Exactly solvable pieces for the spin-1/2 Heisenberg model on a bond-depleted triangular lattice, J = (1, 1/2)

Spins 1/2 sit on an infinite triangular lattice with 1/6 of its bonds removed. Its 2D cell has two sites (A, B), and A(1,0) is A shifted by (1,0) cells. Each cell's five bonds form two symmetry classes:
class 1, J₁ = 1: A–A(1,0) (making chains)
class 2, J₂ = 1/2: A–B, A–B(−1,0), A–B(0,−1), A–B(−1,−1) (making a connected net)
H = Σ J Sᵢ·Sⱼ counts each bond once, with ħ = 1. Bound the ground-state energy per site, e.

Decimal bounds are rounded outwards (lower ones down, upper ones up). Gaps and percentages come from the printed numbers.

Let cₖ be the mean of ⟨S·S⟩ over class k. The classes have 1/2 and 2 bonds per site, so e = (1/2)c₁ + c₂. An operator inequality on a small piece, averaged over its symmetry copies, constrains c₁ and c₂ in any state. Minimizing e under such constraints gives a lower bound. A piece's sites are numbered as listed, and a sum of spins shares its letter with its quantum number.

Single bonds allow −3/4 ≤ c₁, c₂ ≤ 1/4, so e ≥ −9/8, with the optimum c = (−3/4, −3/4).

Stars.
(a) On the six-arm star {A, B, A(1,0), A(−1,0), B(−1,0), B(0,−1), B(−1,−1)}, K = S₂+…+S₇ and T = S₁+K give S₁·K = (1/2)T(T+1) − (1/2)K(K+1) − 3/8, with minimum −2 at (K, T) = (3, 5/2) (next −3/2 at (2, 3/2), then −1 at (1, 1/2)). Its bonds 1–3, 1–4 (class 1) and 1–2, 1–5, 1–6, 1–7 (class 2) give 2c₁ + 4c₂ ≥ −2, which the last optimum's −9/2 violates.
By (a), e = (1/4)(2c₁ + 4c₂) ≥ −1/2, now at c = (−1/4, −3/8).

Simplices.
(b) On the triangle {A, B, A(1,0)}, T = S₁+S₂+S₃ gives S₁·S₂ + S₁·S₃ + S₂·S₃ = (1/2)T(T+1) − 9/8, with minimum −3/4 at T = 1/2 (next 3/4 at 3/2). Its bonds 1–3 (class 1) and 1–2, 2–3 (class 2) give c₁ + 2c₂ ≥ −3/4, which the last optimum's −1 violates.
By (b), e = (1/2)(c₁ + 2c₂) ≥ −3/8, now at c = (0, −3/8).

Complete multipartite pieces.
(c) On the square {A, A(1,0), B, B(0,−1)} (opposite corners first), K = S₁+S₂, L = S₃+S₄ and T = K+L give K·L = (1/2)T(T+1) − (1/2)L(L+1) − (1/2)K(K+1), with minimum −2 at (K, L, T) = (1, 1, 0) (next −1 at (1, 1, 1)). Its four bonds of class 2 give 4c₂ ≥ −2, which the last optimum's −3/2 satisfies.
They gain nothing, as c = (0, −3/8) still satisfies the one inequality kept for these pieces.

Pieces with weighted inner bonds.
(d) On the bow tie {A, B, A(1,0), A(−1,0), B(−1,0)}, K = S₂+S₃, L = S₄+S₅, M = K+L and T = S₁+M give 2S₁·M + S₄·S₅ + S₂·S₃ = T(T+1) − M(M+1) + (1/2)L(L+1) + (1/2)K(K+1) − 9/4, with minimum −5/2 at (K, L, M, T) = (0, 1, 1, 1/2) and (1, 1, 2, 3/2) (next −3/2 at (0, 0, 0, 1/2) and (1, 1, 1, 1/2)), up to swapping like groups of sites. Its bonds 1–3, 1–4 (class 1) and 1–2, 1–5, 2–3, 4–5 (class 2), counted with their weights, give 4c₁ + 6c₂ ≥ −5/2, which the last optimum's −9/4 satisfies.
(e) On the 7-site piece {A, A(1,0), B, B(0,−1), A(−1,0), B(−1,0), B(−1,−1)}, K = S₃+S₄, L = S₂+K, M = S₆+S₇, N = S₅+M, P = L+N and T = S₁+P give 3S₁·P + S₅·M + S₂·K = (3/2)T(T+1) − (3/2)P(P+1) + (1/2)N(N+1) − (1/2)M(M+1) + (1/2)L(L+1) − (1/2)K(K+1) − 15/8, with minimum −5 at (K, L, M, N, P, T) = (1, 1/2, 1, 1/2, 1, 1/2), (1, 1/2, 1, 3/2, 2, 3/2) and (1, 3/2, 1, 3/2, 3, 5/2) (next −4 at (0, 1/2, 1, 1/2, 1, 1/2) and (0, 1/2, 1, 3/2, 2, 3/2)), up to swapping like groups of sites. Its bonds 1–2, 1–5 (class 1) and 1–3, 1–4, 1–6, 1–7, 2–3, 2–4, 5–6, 5–7 (class 2), counted with their weights, give 6c₁ + 16c₂ ≥ −5, which the last optimum's −6 violates.
By (d) and (e), e = (1/14)(4c₁ + 6c₂) + (1/28)(6c₁ + 16c₂) ≥ −5/28 − 5/28 = −5/14, now at c = (−5/14, −5/28).

Trial states give upper bounds.
Point the spins in a plane, with A at 0°, B at 120°, and turn them by 240° and 0° per cell along the two axes. Then c₁ = (1/4)cos 120° and c₂ = (1/4)cos 120°, so e ≤ −3/16 = −0.1875.
Put B down and A up in every cell. Then 0 of 1 and 4 of 4 bonds are antiparallel, so c = (1/4, −1/4) and e ≤ −1/8 = −0.125.
On each antiparallel bond, with i up and j down, now apply exp(−2iθ SˣᵢSʸⱼ), and write s = sin θ, u = cos θ. These gates commute, and a partner of spin S shortens a site's mean spin by u^(2S). Summing 2S over a site's partners gives m = 4. With g = uᵐ⁻¹, a gated bond's ⟨S·S⟩ is multiplied by gᵢgⱼ + s(gᵢ + gⱼ), and any other's by u^(2S) for each partner that its ends don't share:
  c₁ = (1/4)u⁴
  c₂ = −(1/4)u⁶ − (1/2)su³
At s = 0.34, c ≈ (0.1955, −0.3143) and e ≤ −0.2165.
Or isolate the bond {A, A(1,0)} and the three-arm star {A(0,1), B, B(−1,0), B(−1,1)}, repeated by (2,−1) and (1,1). Rotation-averaged ground states make all other bonds vanish. On {A(0,1), B, B(−1,0), B(−1,1)}, K = S₂+S₃+S₄ and T = S₁+K give (1/2)S₁·K = (1/4)T(T+1) − (1/4)K(K+1) − 3/16, with minimum −5/8 at (K, T) = (3/2, 1). So e ≤ (−3/4 − 5/8)/6 = −11/48 < −0.2291.

Each row keeps the pieces above it, except in the last column. Gaps run from the exact fractions above to the −11/48 of the product of pieces, relative to its magnitude.
pieces added | inequalities kept for these pieces (the strongest for each left side) | e ≥ | gap | e ≥ from these and single bonds
single bonds | 4 | −1.1250 | 391% | −1.1250
stars | 6 | −0.5000 | 118% | −0.5000
simplices | 1 | −0.3750 | 64% | −0.3750
complete multipartite pieces | 1 | −0.3750 | 64% | −0.8750
pieces with weighted inner bonds | 17 | −0.3572 | 56% | −0.3572
The last column also rests on:
  for complete multipartite pieces, e = (1/2)c₁ + (1/4)(4c₂) ≥ −3/8 − 1/2 = −7/8
Of the inequalities kept in all rows together, 20 aren't printed above, as no bound in the table needs them.

So −0.3572 ≤ e ≤ −0.2291. The product of pieces, with c = (−1/4, −5/48), leaves slack 7/8 in (d) and 11/6 in (e). Multiplied by 1/14 and 1/28, that is 49% and 51% of the gap of 43/336. With e ≤ −11/48, the inequalities above force −0.407 ≤ c₂ ≤ 0.146.

Varying J₂ alone also uses:
  2c₁ ≥ −1, from equal weights on the two-arm star {A, A(1,0), A(−1,0)}
  2c₁ + 8c₂ ≥ −5/2, from weights 2 (1–2, 1–3, 1–4, 1–5) and 1 (2–3, 4–5) on the bow tie {B, A, A(1,0), A(0,1), A(1,1)}
The bound is then a broken line:
J₂ | optimal c | e ≥
0 to 3/8 | (−1/2, −1/12) | −1/4 − (1/6)J₂
3/8 to 2/3 | (−5/14, −5/28) | −5/28 − (5/14)J₂
2/3 to 1 | (0, −5/16) | −(5/8)J₂
1 to 2 | (1/4, −3/8) | 1/8 − (3/4)J₂